Bounds on the lowest ²Σu⁺ and ⁴Σu⁺ levels of He₂H₃⁴⁺ (line, R = 1.5 bohr)

Three electrons move in the continuum around fixed nuclei: He(1), H(1), H(2), H(3) and He(2) lie on a line in that order, with spacing R, where R = 1.5. In atomic units Ĥ = h₁ + h₂ + h₃ + 1/r₁₂ + 1/r₁₃ + 1/r₂₃, with h = −∇²/2 − 2/r_He(1) − 1/r_H(1) − 1/r_H(2) − 1/r_H(3) − 2/r_He(2). Energies omit the nuclear repulsion, 2·1/1.5 + 2·2/1.5 + 1/3 + 2·2/3 + 2·2/4.5 + 4/6 ≈ 7.222. The point group is D∞h, of whose rotations about the z axis only multiples of 45° are used to sort the states. In each of the sectors ²Σu⁺ (transforming like z) and ⁴Σu⁺, the levels are E₀ ≤ E₁ ≤ …, with each multiplet counted once. Enclose E₀.

Bounds are rounded outwards (lower ones and ρ down, upper ones up). Percentage gaps come from the printed numbers.

The simplest bound unites the centres. With the hydrogen-like g_A = −∇²/2 − 7/r_A, h = (2/7)g_He(1) + (1/7)g_H(1) + (1/7)g_H(2) + (1/7)g_H(3) + (2/7)g_He(2), so dropping the repulsion and filling each g's shells gives at least −55.125 for doublets (1s² 2s) and −36.75 for quartets (1s 2s 2p). The states of h below −1.18 are counted by the eigenvalues above 1 of its Birman–Schwinger kernel. Expanding that in 1925 Sturmians, with a bound on the rest, shows that eigenvalue number 24 is at most 0.976, so there are only 23: 5×σg + 4×σu + 3×πu + 2×πg + δg + δu. Gaussian orbitals |i⟩ approximate those, and πg + σg more allow for correlation. Bounds on their residuals prove h ≥ Σ eᵢ|i⟩⟨i| − 1.18(1 − P), where P projects on all 26. These are the main ones used below, with their radius about the centre of charge, their mean inverse distance from each kind of centre (which shows where they sit) and their e:

orbital | √⟨r²⟩ | ⟨1/r_He(1)⟩ | ⟨1/r_H(1)⟩ | ⟨1/r_H(2)⟩ | e
1σg | 2.78 | 0.96 | 0.56 | 0.43 | −3.658
1σu | 2.87 | 1.01 | 0.54 | 0.38 | −3.640
2σg | 1.74 | 0.49 | 0.68 | 1.07 | −3.102
2σu | 2.17 | 0.56 | 0.81 | 0.61 | −2.626
1πu | 2.4 | 0.34 | 0.48 | 0.53 | −2.087
3σg | 2.3 | 0.51 | 0.70 | 0.83 | −1.994
1πg | 2.9 | 0.40 | 0.44 | 0.39 | −1.897
4σg | 3.1 | 0.31 | 0.40 | 0.44 | −1.726
1δg | 3.1 | 0.27 | 0.35 | 0.38 | −1.445

Without repulsion a configuration has its bare energy, the sum of its e. Bazley's projection restores part of the repulsion: by Cauchy–Schwarz, 1/r₁₂ is at least the operator that is (Q r₁₂ Q)⁻¹ on a set Q of orbital pairs and 0 elsewhere. One use of it is to split Ĥ into pairs, as half the sum of hᵢ + hⱼ + 2/rᵢⱼ. Each term is then above −6.921 (³Σu⁺) as a triplet and −6.921 (¹Σg⁺) as a singlet. That gives (3/4)(−6.921 − 6.921) ≥ −10.382 for doublets, which have on average 3/2 pairs of each kind, and (3/2)(−6.921) ≥ −10.382 for quartets, whose three pairs are all triplets. With the three projected repulsions kept together, a state with an electron outside P is only known to lie above the other two electrons' bound plus that electron's −1.18. That is a ceiling on the bounds, at −7.108 − 1.18 = −8.288 for doublets and −7.107 − 1.18 = −8.287 for quartets. With all pairs in Q, the sectors with the lowest bounds are:

sector | lowest configuration | bare | configurations | E₀ ≥
²Σu⁺ | (1σg)² 1σu | −3.658 − 3.658 − 3.640 = −10.956 | 400 | −9.742
²Σg⁺ | 1σg (1σu)² | −3.658 − 3.640 − 3.640 = −10.938 | 402 | −9.689
²Πu | (1σg)² 1πu | −3.658 − 3.658 − 2.087 = −9.403 | 552 | −8.527
²Πg | 1σg 1σu 1πu | −3.658 − 3.640 − 2.087 = −9.385 | 552 | −8.513
²Δg | (1σg)² 1δg | −3.658 − 3.658 − 1.445 = −8.761 | 357 | ceiling
⁴Σu⁺ | 1σg 1σu 2σg | −3.658 − 3.640 − 3.102 = −10.400 | 163 | −9.493
⁴Σg⁺ | 1σg 1σu 2σu | −3.658 − 3.640 − 2.626 = −9.924 | 147 | −8.964
⁴Πg | 1σg 1σu 1πu | −3.658 − 3.640 − 2.087 = −9.385 | 252 | −8.532
⁴Πu | 1σg 1σu 1πg | −3.658 − 3.640 − 1.897 = −9.195 | 252 | −8.317
⁴Δu | 1σg 1σu 1δg | −3.658 − 3.640 − 1.445 = −8.743 | 160 | ceiling

The next bare energies in ²Σu⁺ are 1σg 1σu 2σg at −10.400, (1σg)² 2σu at −9.942 and (1σu)² 2σu at −9.906. The next bare energies in ⁴Σu⁺ are 1σg 2σg 2σu at −9.386, 1σg 1σu 3σg at −9.292 and 1σg 1σu 4σg at −9.024. With Q limited to pairs of the lowest orbitals (31 s in all), the ceiling and the first two levels' bounds are:

orbitals | ²Σu⁺ ceiling | E₀ ≥ | E₁ ≥ | ⁴Σu⁺ ceiling | E₀ ≥ | E₁ ≥
2 | −8.293 | −10.216 | −9.846 | −8.293 | −10.216 | −9.388
3 | −8.289 | −9.779 | −9.736 | −8.289 | −9.569 | −9.104
4 | −8.288 | −9.771 | −9.352 | −8.288 | −9.508 | −9.103
7 | −8.288 | −9.765 | −9.344 | −8.288 | −9.500 | −8.835
12 | −8.288 | −9.757 | −9.341 | −8.288 | −9.498 | −8.525
23 | −8.288 | −9.746 | −9.329 | −8.287 | −9.494 | −8.381
25 | −8.288 | −9.743 | −9.328 | −8.287 | −9.493 | −8.381
26 | −8.288 | −9.742 | −9.327 | −8.287 | −9.493 | −8.378

For a normalized ψ of K symmetrized correlated Gaussians, λ = ⟨Ĥ⟩ is an upper bound and r = (Ĥ − λ)ψ is the residual. If λ < ρ ≤ E₁, then (Ĥ − E₀)(Ĥ − ρ) ≥ 0, which gives Temple's E₀ ≥ λ − ‖r‖²/(ρ − λ). Even with half its kinetic energy, h is certified to stay above −7.6. So with T the electrons' kinetic energy and any s > 0, Ĥ + c ≥ (T + s)/2 for c = 22.8 + s/2. Dividing the product by Ĥ + c discounts the residual's short wavelengths, and gives the weighted bound E₀ ≥ λ − μ(ρ + c)/(ρ − λ) for a certified μ ≥ 2⟨r|(T + s)⁻¹|r⟩. Both norms are rounded up far enough to cover the rounding of λ.

²Σu⁺ has ρ = −9.327, s = 5 and c = 25.3:

K | λ | ‖r‖² | μ | Temple's bound | weighted bound | seconds
4 | −9.414 | 9.44 | 0.297 | −118.0 | −63.943 | 0.3
8 | −9.544 | 7.66 | 0.162 | −44.9 | −21.469 | 0.5
16 | −9.619 | 6.17 | 0.0909 | −30.8 | −14.592 | 1.4
32 | −9.655 | 4.05 | 0.0365 | −22.1 | −11.433 | 4.5
64 | −9.671 | 2.43 | 0.0121 | −16.74 | −10.233 | 14
128 | −9.676 | 1.32 | 0.00315 | −13.46 | −9.821 | 58
256 | −9.6775 | 0.659 | 0.000722 | −11.56 | −9.7105 | 230

In the last row ρ − λ = 0.3505, so the weighted bound subtracts 0.000722·15.973/0.3505 ≤ 0.0330.

⁴Σu⁺ has ρ = −8.378, s = 5 and c = 25.3:

K | λ | ‖r‖² | μ | Temple's bound | weighted bound | seconds
4 | −9.342 | 6.63 | 0.141 | −16.22 | −11.818 | 0.2
8 | −9.423 | 5.74 | 0.0838 | −14.92 | −10.780 | 0.5
16 | −9.457 | 3.80 | 0.0321 | −12.98 | −9.961 | 1.5
32 | −9.472 | 2.46 | 0.0107 | −11.73 | −9.638 | 4.2
64 | −9.4764 | 1.32 | 0.00290 | −10.68 | −9.5211 | 17
128 | −9.47762 | 0.665 | 0.000635 | −10.083 | −9.48740 | 61
256 | −9.47785 | 0.314 | 0.000115 | −9.764 | −9.47962 | 250

In the last row ρ − λ = 1.09985, so the weighted bound subtracts 0.000115·16.922/1.09985 ≤ 0.00177.

Here are the lower bounds together. In brackets is each one's gap to the best upper bound, relative to the ionization energy (the ion's ground energy, from a separate trial function, less this level's upper bound: −7.105 + 9.677 = 2.572 for ²Σu⁺) and the mean electron repulsion (0.903 for ⁴Σu⁺).

method | ²Σu⁺ | ⁴Σu⁺
united centres | −55.125 (1767%) | −36.75 (3020%)
bare | −10.956 (50%) | −10.400 (102%)
pairs | −10.382 (27%) | −10.382 (100%)
Bazley, 26 orbitals | −9.742 (2.5%) | −9.493 (1.7%)
Temple | −11.56 (73%) | −9.764 (32%)
weighted | −9.7105 (1.3%) | −9.47962 (0.20%)
E₀ ∈ | [−9.7105, −9.6775] | [−9.47962, −9.47785]

⁴Σu⁺ − ²Σu⁺ is in [0.19788, 0.23265], and the first row whose bound on ⁴Σu⁺ proves that order is "Bazley, 26 orbitals". Adding at least 7.222 for the centres puts ²Σu⁺ above −2.489, at least 2.358 above separated ground-state He + He⁺ + H⁺ + H⁺ + H⁺ (at most −(2 − 5/16)² − 2 ≤ −4.847, by a screened 1s² trial function). Adding at least 7.222 for the centres puts ⁴Σu⁺ above −2.258, at least 2.242 above separated ground-state He⁺ + He⁺ + H + H⁺ + H⁺ (−2 − 2 − 1/2 = −4.5). With only ²Σg⁺ ≥ −9.689 from Bazley's projection, this does not prove ²Σu⁺ to be the lowest doublet. The lowest quartet is ⁴Σu⁺, as the same methods give ⁴Σg⁺ ≥ −8.964, ⁴Πg ≥ −8.532, ⁴Πu ≥ −8.317 and at least −8.287 in every other sector. The last trial functions have these means, which are not bounds (Σ runs over the electrons or their pairs, and equivalent centres are averaged):

state | kinetic energy | r₁₂ | Σ1/rᵢⱼ | Σ1/r_He(1) | Σ1/r_H(1) | Σ1/r_H(2)
²Σu⁺ | 4.531 | 4.01 | 1.095 | 2.577 | 1.734 | 1.528
⁴Σu⁺ | 4.868 | 4.00 | 0.903 | 2.489 | 1.710 | 1.874